Three-spin clusters in a Heisenberg magnet on a wheel with six spokes

Site i has spin sᵢ and spin vector Sᵢ (ħ = 1). Enclose the lowest eigenvalue E₀ of
  H = 3S₁·S₂ + S₁·S₆ + 3S₁·S₇ + S₂·S₃ + 3S₂·S₇ + 3S₃·S₄ + 3S₃·S₇ + S₄·S₅ + 3S₄·S₇ + 3S₅·S₆ + 3S₅·S₇ + 3S₆·S₇, with all spins 1/2

Bounds are rounded outwards (lower ones down, upper ones up). Percentages come from the rounded numbers as printed.

Giving each term its own lowest eigenvalue, E₀ ≥ −45/2. On the doublets of three spins ½, the swaps 2Sᵢ·Sⱼ + ½ act as reflections in mirrors 60° apart. So a cluster with couplings u, v, w has the levels −(u + v + w)/4 ± R/2, with R² = u² + v² + w² − uv − uw − vw, and a quartet at (u + v + w)/4. Split H into these parts:
  (1/2)S₁·S₂ + (1/2)S₁·S₆ has R² = 1/4 + 1/4 − 1/4 = 1/4, minimum −1/2
  (5/2)S₁·S₂ + (5/2)S₁·S₇ + (5/2)S₂·S₇ has R² = 25/4 + 25/4 + 25/4 − 25/4 − 25/4 − 25/4 = 0, minimum −15/8
  (1/2)S₁·S₆ + (1/2)S₁·S₇ + (1/2)S₆·S₇ has R² = 1/4 + 1/4 + 1/4 − 1/4 − 1/4 − 1/4 = 0, minimum −3/8
  (1/2)S₂·S₃ + (1/2)S₃·S₄ has R² = 1/4, minimum −1/2
  (1/2)S₂·S₃ + (1/2)S₂·S₇ + (1/2)S₃·S₇ has R² = 0, minimum −3/8
  (5/2)S₃·S₄ + (5/2)S₃·S₇ + (5/2)S₄·S₇ has R² = 0, minimum −15/8
  (1/2)S₄·S₅ + (1/2)S₅·S₆ has R² = 1/4, minimum −1/2
  (1/2)S₄·S₅ + (1/2)S₄·S₇ + (1/2)S₅·S₇ has R² = 0, minimum −3/8
  (5/2)S₅·S₆ + (5/2)S₅·S₇ + (5/2)S₆·S₇ has R² = 0, minimum −15/8
The shared terms add up: 1/2 + 5/2 = 3 for S₁·S₂, S₆·S₇, S₃·S₄, S₃·S₇, S₅·S₆, S₅·S₇; 1/2 + 1/2 = 1 for S₁·S₆, S₂·S₃, S₄·S₅; 5/2 + 1/2 = 3 for S₁·S₇, S₂·S₇, S₄·S₇. So E₀ ≥ −33/4 = −8.25.

For an upper bound, take 3a + 4b + 3c, where a = (1,2)(3,4)(5,7), b = (1,2)(4,7)(5,6), c = (1,7)(3,4)(5,6) are products of singlets (↑↓ − ↓↑)/√2, with the free spin up. Between two of them, Sᵢ·Sⱼ is −3/4 or 3/4 times the overlap if their bonds link i to j in an odd or even number of steps, and otherwise 0. So
  ⟨a|H|a⟩ = (3/4)(−3 − 3 − 3) = −27/4
  ⟨a|b⟩ = −1/4, ⟨a|H|b⟩ = (−3/16)(−3 − 3 + 3 + 1 − 3 − 3 − 3 + 3) = 3/2
  ⟨a|c⟩ = 1/4, ⟨a|H|c⟩ = (3/16)(−3 − 1 − 3 + 3 − 3 − 3 − 3 + 3) = −15/8
  ⟨b|H|b⟩ = (3/4)(−3 − 3 − 3) = −27/4
  ⟨b|c⟩ = −1/4, ⟨b|H|c⟩ = (−3/16)(−3 − 3 + 1 + 3 − 3 + 3 − 3 − 3) = 3/2
  ⟨c|H|c⟩ = (3/4)(−3 − 3 − 3) = −27/4
and ⟨H⟩ = [9·(−27/4) + 24·(3/2) + 18·(−15/8) + 16·(−27/4) + 24·(3/2) + 9·(−27/4)]/[9 + 24·(−1/4) + 18·(1/4) + 16 + 24·(−1/4) + 9] = −765/106 ≤ −7.2169.

Hence −8.25 ≤ E₀ ≤ −7.2169, a gap of 14% of the trial energy's depth below the spectrum's mean (at 0). Numerically (uncertified) E₀ ≈ −7.4279, so the lower bound has 80% of the slack.